Effective mass along ∇x from the ground state's density, in a simple cubic lattice with space group Pn3̄m

In the infinite continuum, H = −∇² + (∇²√ρ)/√ρ has ground state √ρ, where

ρ = 1 + 0.6 C₁ − 0.08 C₂
C₁ = cos x cos y cos z
C₂ = sin 3x sin y + sin 3x sin z + cyclic

For small k along ∇x the lowest band is φ|k|². Bound φ = m/m*, which is also a mean-field condensate's superfluid fraction at this density. “+ cyclic” adds the two images, under x → y → z → x, of all the terms before it in its sum.

Bounds are rounded outwards (lower ones down, upper ones up). Percentages come from the printed numbers.

For periodic u, the state √ρ exp(iκ(x + u)) has energy κ²J, where J = ⟨ρ|∇(x + u)|²⟩ is a mean over the cell. The best u is exact to order κ², so φ = min J. Subdividing the cell proves 0.35 ≤ ρ ≤ 1.61, so φ ≥ 0.35. By Cauchy–Schwarz, any conserved current also gives a lower bound. A uniform one gives φ ≥ 1/⟨1/ρ⟩ ≥ 0.93, and straight streamlines (Leggett) the mean of each line's harmonic mean, φ ≥ 0.94. At fixed x, ρ averages to 1, so no u(x) improves on φ ≤ 1.

Any u has a residual r = ∇·ρ∇(x + u), and correcting it would lower J by exactly ⟨r (−∇·ρ∇)⁻¹ r⟩. Replacing ρ there by its extremes puts the minimum between J − R/0.35 and J − R/1.61, where R = ⟨r (−∇²)⁻¹ r⟩. These 31 waves are needed, with −∇²f = tf:

wave | t | mean square
f₁ = sin x cos y cos z | 3 | 1/8
f₂ = cos 3x sin y + cos 3x sin z | 10 | 1/2
f₃ = cos x sin 3y + cos x sin 3z | 10 | 1/2
f₄ = cos x sin y + cos x sin z | 2 | 1/2
f₅ = sin 2x | 4 | 1/2
f₆ = sin 2y cos z + cos y sin 2z | 5 | 1/2
f₇ = sin 2x cos 2y + sin 2x cos 2z | 8 | 1/2
f₈ = cos 2x sin 2y cos z + cos 2x cos y sin 2z | 9 | 1/4
f₉ = sin x sin 2y sin 2z | 9 | 1/8
f₁₀ = sin 2x cos 2y cos 2z | 12 | 1/8
f₁₁ = cos 3x cos 2y sin z + cos 3x sin y cos 2z | 14 | 1/4
f₁₂ = sin 2x sin 3y sin z + sin 2x sin y sin 3z | 14 | 1/4
f₁₃ = cos x sin 3y cos 2z + cos x cos 2y sin 3z | 14 | 1/4
f₁₄ = sin 4y cos z + cos y sin 4z | 17 | 1/2
f₁₅ = cos 3x sin 3y + cos 3x sin 3z | 18 | 1/2
f₁₆ = sin 4x cos 2y + sin 4x cos 2z | 20 | 1/2
f₁₇ = sin 2x cos 4y + sin 2x cos 4z | 20 | 1/2
f₁₈ = cos 4x sin 2y cos z + cos 4x cos y sin 2z | 21 | 1/4
f₁₉ = cos 2x sin 4y cos z + cos 2x cos y sin 4z | 21 | 1/4
f₂₀ = sin x sin 4y sin 2z + sin x sin 2y sin 4z | 21 | 1/4
f₂₁ = cos 3x sin 3y cos 2z + cos 3x cos 2y sin 3z | 22 | 1/4
f₂₂ = sin 2x sin 3y sin 3z | 22 | 1/8
f₂₃ = sin 4x sin 3y sin z + sin 4x sin y sin 3z | 26 | 1/4
f₂₄ = cos 3x cos 4y sin z + cos 3x sin y cos 4z | 26 | 1/4
f₂₅ = cos x cos 4y sin 3z + cos x sin 3y cos 4z | 26 | 1/4
f₂₆ = sin 4x cos 4y + sin 4x cos 4z | 32 | 1/2
f₂₇ = sin 6x | 36 | 1/2
f₂₈ = sin 6x sin y sin z | 38 | 1/8
f₂₉ = cos x cos 6y sin z + cos x sin y cos 6z | 38 | 1/4
f₃₀ = sin 6x cos 2y + sin 6x cos 2z | 40 | 1/2
f₃₁ = sin 2x cos 6y + sin 2x cos 6z | 40 | 1/2

∇x·∇C₁ = −f₁ and ∇x·∇C₂ = 3 f₂ + f₃. So u = 0 has r = −0.6 f₁ − 0.24 f₂ − 0.08 f₃ and R = 0.6²×(1/8)/3 + 0.24²×(1/2)/10 + 0.08²×(1/2)/10 ≈ 0.01820, giving 0.948 ≤ φ ≤ 0.989. Next vary u in f₁, f₂ and f₃.

−∇·(C₁∇f₁) = (1/4) f₅ + (1/2) f₇ + (3/4) f₁₀
−∇·(C₂∇f₁) = −(1/4) f₆ + (1/2) f₉ + (5/4) f₁₄ − (7/4) f₁₈ − (7/4) f₁₉ + (7/4) f₂₀
−∇·(C₁∇f₂) = 2 f₈ + (7/2) f₁₈
−∇·(C₂∇f₂) = −f₇ + (7/2) f₁₁ − (7/2) f₁₂ + (9/2) f₁₅ + (5/2) f₁₆ + (5/2) f₁₇ − (11/2) f₂₁ + (13/2) f₂₃ − (13/2) f₂₄ − 4 f₂₆ + 9 f₂₇ + 19 f₂₈ − 5 f₃₀
−∇·(C₁∇f₃) = (3/2) f₆ + 2 f₈ + 3 f₁₄ + (7/2) f₁₉
−∇·(C₂∇f₃) = (1/2) f₄ + f₅ + f₇ + (7/2) f₁₂ + (7/2) f₁₃ + (5/2) f₁₆ − (5/2) f₁₇ + 11 f₂₂ + (13/2) f₂₃ − (13/2) f₂₅ − 4 f₂₆ − (19/2) f₂₉ − 5 f₃₁

With coefficients c₁, c₂ and c₃, J = 1 + 0.15 c₁ + 0.24 c₂ + 0.08 c₃ + 0.375 c₁² + 5 c₂² + 5 c₃². Near its minimum, u = −0.2 f₁ − 0.02 f₂ − 0.01 f₃ has J ≈ 0.98190 and
r = −0.04 f₂ + 0.02 f₃ − 0.0004 f₄ + 0.0292 f₅ + 0.013 f₆ + 0.0608 f₇ + 0.036 f₈ − 0.008 f₉ + 0.09 f₁₀ − 0.0056 f₁₁ + 0.0028 f₁₂ − 0.0028 f₁₃ − 0.002 f₁₄ − 0.0072 f₁₅ − 0.006 f₁₆ − 0.002 f₁₇ + 0.07 f₁₈ + 0.049 f₁₉ − 0.028 f₂₀ + 0.0088 f₂₁ − 0.0088 f₂₂ − 0.0156 f₂₃ + 0.0104 f₂₄ + 0.0052 f₂₅ + 0.0096 f₂₆ − 0.0144 f₂₇ − 0.0304 f₂₈ + 0.0076 f₂₉ + 0.008 f₃₀ + 0.004 f₃₁.
Then R ≈ 0.000689 (its largest parts being 34% from f₇, 15% from f₅ and 12% from f₁₀), so 0.9799 ≤ φ ≤ 0.9815. The best u has the symmetry of ∇x·∇ρ, and all such waves up to a cutoff give:

symmetrized waves in u | J ≤ | φ ≥ | φ ≤ | width/(1 − φ) | time
11 with t ≤ 10 | 0.98140 | 0.98068 | 0.98124 | 3.0% | 0.8 ms
25 with t ≤ 18 | 0.98127 | 0.98084 | 0.98118 | 1.8% | 0.6 ms
57 with t ≤ 33 | 0.981117 | 0.981064 | 0.981105 | 0.22% | 0.9 ms
129 with t ≤ 57 | 0.9810959 | 0.9810945 | 0.9810956 | 0.0058% | 2 ms
286 with t ≤ 100 | 0.98109531 | 0.98109525 | 0.98109530 | 0.00026% | 4 ms

So 1.01926897 ≤ m*/m ≤ 1.01926903. Second order in ρ − 1 gives 1 − 0.01820, which is provably too high, by about 3.7% of 1 − φ.

Changing the modulation gives:

ρ | second order | certified φ
1 + 0.3 C₁ − 0.04 C₂ | 0.9955 | [0.9954, 0.9955]
1 − 0.08 C₂ | 0.9968 | [0.9967, 0.9968]
1 + 0.6 C₁ | 0.9850 | [0.9845, 0.9846]